Heisenberg network of six spins with a mode that reaches three spins

With Pauli matrices X, Y, Z, and no cut-off on the quanta, whose energy is the unit,
H = h + a†a + gV(a + a†), g = 0.8,
h = X₁ + X₂ + X₃ + X₄ + X₅ + X₆ + 0.5(X₁X₂ + Y₁Y₂ + Z₁Z₂ + X₂X₃ + Y₂Y₃ + Z₂Z₃ + X₂X₄ + Y₂Y₄ + Z₂Z₄ + X₂X₆ + Y₂Y₆ + Z₂Z₆ + X₃X₄ + Y₃Y₄ + Z₃Z₄ + X₄X₅ + Y₄Y₅ + Z₄Z₅ + X₅X₆ + Y₅Y₆ + Z₅Z₆),
V = Z₃ + Z₄ + Z₅.
Enclose the lowest energy E.

Bounds are rounded outwards (lower ones down, upper ones up). Gaps come from the printed numbers.

h has the lowest level −6.581. With |A|² = A†A, dropping |a + gV|² leaves h − 0.64V² ≥ −9.144, where
V² = 3 + 2(Z₃Z₄ + Z₃Z₅ + Z₄Z₅).
The bound ignores the commutators
C = [h, V] = −2i(Y₃ + Y₄ + Y₅) − i(X₂Y₃ − Y₂X₃ + X₂Y₄ − Y₂X₄ − X₅Y₆ + Y₅X₆),
D = [V, C] = −4(X₃ + X₄ + X₅) − 2(X₂X₃ + Y₂Y₃ + X₂X₄ + Y₂Y₄ + X₅X₆ + Y₅Y₆),
C†C = 18 + 8X₂ + 4X₆ − 2(Z₂Z₃ + Z₂Z₄ − X₃X₄ + Z₅Z₆) + 10Y₃Y₄ + 8(Y₃Y₅ + Y₄Y₅) + 8X₂Y₃Y₄ − 4(Y₂X₃Y₄ + Y₂Y₃X₄ − X₂Y₃Y₅ + Y₂X₃Y₅ − X₂Y₄Y₅ + Y₂X₄Y₅ + Y₃X₅Y₆ − Y₃Y₅X₆ + Y₄X₅Y₆ − Y₄Y₅X₆) − 2(X₂Y₃X₅Y₆ − X₂Y₃Y₅X₆ − Y₂X₃X₅Y₆ + Y₂X₃Y₅X₆ + X₂Y₄X₅Y₆ − X₂Y₄Y₅X₆ − Y₂X₄X₅Y₆ + Y₂X₄Y₅X₆).

Eigenstates have ⟨[H, Va]⟩ = ⟨(C − V)a − gV²⟩ = 0. Adding cg times this and its adjoint turns the square into |a + g(1 − c)V − gcC|², and leaves h − g²[(1 + c²)V² − c(1 − c)D + c²C†C]. Its lowest level, a lower bound on E for any c, is at least −9.008 at c = 0.03, −8.942 at 0.05, −8.862 at 0.1, −8.969 at 0.15 and −9.279 at 0.2 (near the best of eleven values tried, 10 ms in all). For c = 0.1 the operator is
h − 0.6464V² + 0.0576D − 0.0064C†C = −2.0544 + X₁ + 0.9488X₂ + 0.7696(X₃ + X₄ + X₅) + 0.9744X₆ + 0.5(X₁X₂ + Y₁Y₂ + Z₁Z₂ + X₂X₆ + Y₂Y₆ + Z₂Z₆ + X₄X₅) + 0.3848(X₂X₃ + Y₂Y₃ + X₂X₄ + Y₂Y₄ + X₅X₆ + Y₅Y₆) + 0.5128(Z₂Z₃ + Z₂Z₄ + Z₅Z₆) + 0.4872X₃X₄ + 0.436Y₃Y₄ − 0.7928(Z₃Z₄ + Z₄Z₅) − 0.0512Y₃Y₅ − 1.2928Z₃Z₅ + 0.4488Y₄Y₅ − 0.0512X₂Y₃Y₄ + 0.0256(Y₂X₃Y₄ + Y₂Y₃X₄ − X₂Y₃Y₅ + Y₂X₃Y₅ − X₂Y₄Y₅ + Y₂X₄Y₅ + Y₃X₅Y₆ − Y₃Y₅X₆ + Y₄X₅Y₆ − Y₄Y₅X₆) + 0.0128(X₂Y₃X₅Y₆ − X₂Y₃Y₅X₆ − Y₂X₃X₅Y₆ + Y₂X₃Y₅X₆ + X₂Y₄X₅Y₆ − X₂Y₄Y₅X₆ − Y₂X₄X₅Y₆ + Y₂X₄Y₅X₆).

The adiabatic bound works with the coordinate q = (a + a†)/2 instead. The zero-point energy of an oscillator of frequency κ gives a†a ≥ (1 − κ²)q² − (1 − κ)/2, and what is left can be minimized at each q. The lowest level of h + 1.6qV is concave in q, so it lies above its chords, and its slope is at most 4.8 in size. At q = 0, ±0.4, …, ±2.8 it is at least −6.582, −6.839, −7.726, −9.203, −10.888, −12.659, −14.476, −16.321. With κ = 0.05 the worst piece is −3.574 − 4.5425q + 0.9975q² − 0.475, at q ≈ 2.277, so E ≥ −9.221. A finer and wider grid gives −9.217 at κ = 0.05, and a coherent state at q = 2.3 gives E ≤ −8.728.

Ritz gives −6.861 with 1 quantum, −7.084 with 2, −7.814 with 4, −8.578 with 8 and −8.75300 with 16. From below, E ≥ x if every 64×64 pivot Fₙ = h + n − x − (n + 1)g²VFₙ₊₁⁻¹V is positive, where a completed square shows Fₙ ≥ n/2 for large n. With that and Ritz at 37 quanta, E is in [−8.7533487, −8.7533486] (0.1 s). Relative to the shift from h's level (≈ 2.17) the gaps are 18% (square), 5.0% (commutator) and 21% (adiabatic).

uncertified means | h | V² | D | C†C
lowest level at c = 0 | −4.35 | 7.49 | 8.20 | 11.94
at c = 0.1 | −3.86 | 8.14 | 6.07 | 13.83
Ritz state, with ⟨a†a⟩ ≈ 5.1 | −3.58 | 8.33 | 4.92 | 19.86

As g varies, with the lower bounds on the left:
g | square | commutator (c) | adiabatic (κ) | E | coherent state
0.2 | −6.644 | −6.614 (0.15) | −6.612 (0.94) | [−6.599, −6.598] | −6.581
0.4 | −6.855 | −6.722 (0.15) | −6.732 (0.7) | [−6.659, −6.658] | −6.581
0.6 | −7.372 | −7.053 (0.15) | −7.126 (0.1) | [−6.868, −6.867] | −6.652
0.8 | −9.144 | −8.862 (0.1) | −9.217 (0.05) | [−8.754, −8.753] | −8.728
1.2 | −15.782 | −15.662 (0.05) | −16.115 (0) | [−15.620, −15.619] | −15.610
1.6 | −25.668 | −25.606 (0.03) | −26.082 (0) | [−25.583, −25.582] | −25.579